Ground-state bootstrap of a loop of four Josephson junctions

Superconducting islands 1, 2 and 3 and the ground, 0, are joined by the junctions 1–0, 1–2 (area 0.75), 2–3 (flux phase π) and 3–0. A junction of the default area, 1, has capacitance C and Josephson energy 6, in units of e²/2C. A further capacitance 2C joins 1–0. H = 4nᵀc⁻¹n + V, where c is the capacitance matrix in units of C, nⱼ = −i ∂/∂φⱼ counts Cooper pairs, with no cut-off, and
  V = −6 cos φ₁ − 6 cos φ₃ − 4.5 cos(φ₁ − φ₂) + 6 cos(φ₂ − φ₃).
Bound the ground energy E₀ on both sides.

Bounds, including derived ones, are rounded outwards (lower ones down, upper ones up). Gaps and growth factors come from the printed numbers.

Here c = [3.75, −0.75, 0; −0.75, 1.75, −1; 0, −1, 2], so the charging energy is (40n₁² + 48n₁n₂ + 24n₁n₃ + 120n₂² + 120n₂n₃ + 96n₃²)/33. The ground state is invariant under (φ₁, φ₂, φ₃) → (−φ₁, −φ₂, −φ₃). For an angle θ, write i[H, θ] = 2κm with [θ, m] = i, and V′ = i[m, V]. The stationarity of m sin tθ is the recursion 2κt⟨m cos tθ m⟩ = ⟨V′ sin tθ⟩ − ½κt³⟨cos tθ⟩. For instance, at t = 1:
  θ = φ₁: κ = 40/33, m = n₁ + 0.6n₂ + 0.3n₃, V′ = 6 sin φ₁ + 1.8 sin φ₃ + 1.8 sin(φ₁ − φ₂) − 1.8 sin(φ₂ − φ₃)
    ⟨m cos θ m⟩ = (990 − 200⟨cos φ₁⟩ + 297⟨cos φ₂⟩ − 990⟨cos 2φ₁⟩ − 297⟨cos(φ₁ + φ₃)⟩ + 297⟨cos(φ₁ − φ₃)⟩ − 297⟨cos(2φ₁ − φ₂)⟩ + 297⟨cos(φ₁ + φ₂ − φ₃)⟩ − 297⟨cos(φ₁ − φ₂ + φ₃)⟩)/800
  θ = φ₁ − φ₂: κ = 112/33, m = (n₁ − 6n₂ − 3n₃)/7, V′ = (12 sin φ₁ − 36 sin φ₃ + 63 sin(φ₁ − φ₂) + 36 sin(φ₂ − φ₃))/14
    ⟨m cos θ m⟩ = (2079 + 396⟨cos φ₂⟩ − 1188⟨cos(φ₁ − φ₃)⟩ − 1568⟨cos(φ₁ − φ₂)⟩ − 396⟨cos(2φ₁ − φ₂)⟩ + 1188⟨cos(φ₁ − φ₂ + φ₃)⟩ − 1188⟨cos(φ₁ − φ₂ − φ₃)⟩ − 2079⟨cos(2φ₁ − 2φ₂)⟩ + 1188⟨cos(φ₁ − 2φ₂ + φ₃)⟩)/6272

For a real periodic F, H is the local energy ε = (H exp F)/exp F plus a positive form in the operators ∂ⱼ − ∂ⱼF. Take
  F = 1.1 cos φ₁ + 0.8 cos φ₃ + 0.5 cos(φ₁ − φ₂) − 0.8 cos(φ₂ − φ₃)
  ∂₁F = −1.1 sin φ₁ − 0.5 sin(φ₁ − φ₂)
  ∂₂F = 0.5 sin(φ₁ − φ₂) + 0.8 sin(φ₂ − φ₃)
  ∂₃F = −0.8 sin φ₃ − 0.8 sin(φ₂ − φ₃)
  ε = (−4982 − 7700 cos φ₁ + 712 cos φ₂ − 6060 cos φ₃ + 1210 cos 2φ₁ + 528 cos(φ₁ + φ₃) + 432 cos(φ₁ − φ₃) − 4625 cos(φ₁ − φ₂) + 6060 cos(φ₂ − φ₃) + 1536 cos 2φ₃ + 440 cos(2φ₁ − φ₂) − 528 cos(φ₁ + φ₂ − φ₃) − 432 cos(φ₁ − φ₂ + φ₃) + 960 cos(φ₁ − φ₂ − φ₃) − 1152 cos(φ₂ − 2φ₃) + 700 cos(2φ₁ − 2φ₂) − 960 cos(φ₁ − 2φ₂ + φ₃) + 1536 cos(2φ₂ − 2φ₃))/1650
A sum of squares proves ε ≥ −10.9, so E₀ ≥ −10.9.

At level L, an operator O combines products of up to L of V's exponentials, and of up to L − 1 with one nⱼ. Every state has ⟨O†O⟩ ≥ 0, and the ground state is stationary and has ⟨O†[H, O]⟩ ≥ 0 too. The least and greatest ⟨H⟩ that they allow bound E₀, by exactly checked semidefinite duals. The gap is from the lower bound to the best trial energy, relative to the zero-point energy, E₀ − min V ≈ 6.58.

L | operators | lower, from ⟨O†O⟩ alone | lower | upper | gap | seconds
1 | 12 | −10.77 | −10.34 | none | 0.13 | 0.1
2 | 62 | −9.57 | −9.487 | −7.57 | 0.0044 | 5

Trial states give E₀ ≤ −7.89 (a product state) and E₀ ≤ −9.458 (all |nⱼ| ≤ 9). With constraints left out at level 2:

restriction | lower | distance from the best trial energy grows by
only multiples of one term's angle | −9.527 | ×2.4
⟨O†[H, O]⟩ ≥ 0 only at level 1, stationarity kept | −9.57 | ×3.9
no product of two exponentials | −9.66 | ×7.0
no new operator uses φ₂ − φ₃ | −9.62 | ×5.6
no new operator uses φ₃ | −9.62 | ×5.6

The constraints bound other means too. The last two columns are uncertified.

mean of | certified at level 2, with ⟨H⟩ ≤ the trial energy | an optimum of ⟨O†O⟩ ≥ 0 at level 1 | product state
cos φ₁ | [0.712, 0.751] | 0.71 | 0.75
cos(φ₁ − φ₂) | [0.09, 0.22] | 0.35 | 0.16
cos(φ₂ − φ₃) | [−0.622, −0.540] | −0.60 | −0.32
cos φ₃ | [0.540, 0.622] | 0.60 | 0.68
n₁² | [0.59, 0.70] | 0.56 | 0.73
n₁n₂ | [−0.082, −0.010] | −0.083 | 0 within 10⁻⁴
n₃² | [0.54, 0.65] | 0.44 | 0.50

O = −sin φ₁ + 0.5 sin φ₃ + 0.5 sin(φ₁ − φ₂) − 0.5 sin(φ₂ − φ₃) has zero mean, ⟨O[H, O]⟩ ≤ 1.606 and ⟨O²⟩ ≥ 1.462, so E₁ − E₀ ≤ 1.099 (diagonalization gives 0.833). With a flux phase of 0 on junction 2–3 instead, level 2 and a trial state put E₀ in [−13.917, −13.904], lower by at least 4.41. The harmonic approximation min V + ½Σω, with min V ≈ −16.039 and ω ≈ 3.71, 5.43, 6.05, gives −8.444, which is provably too high.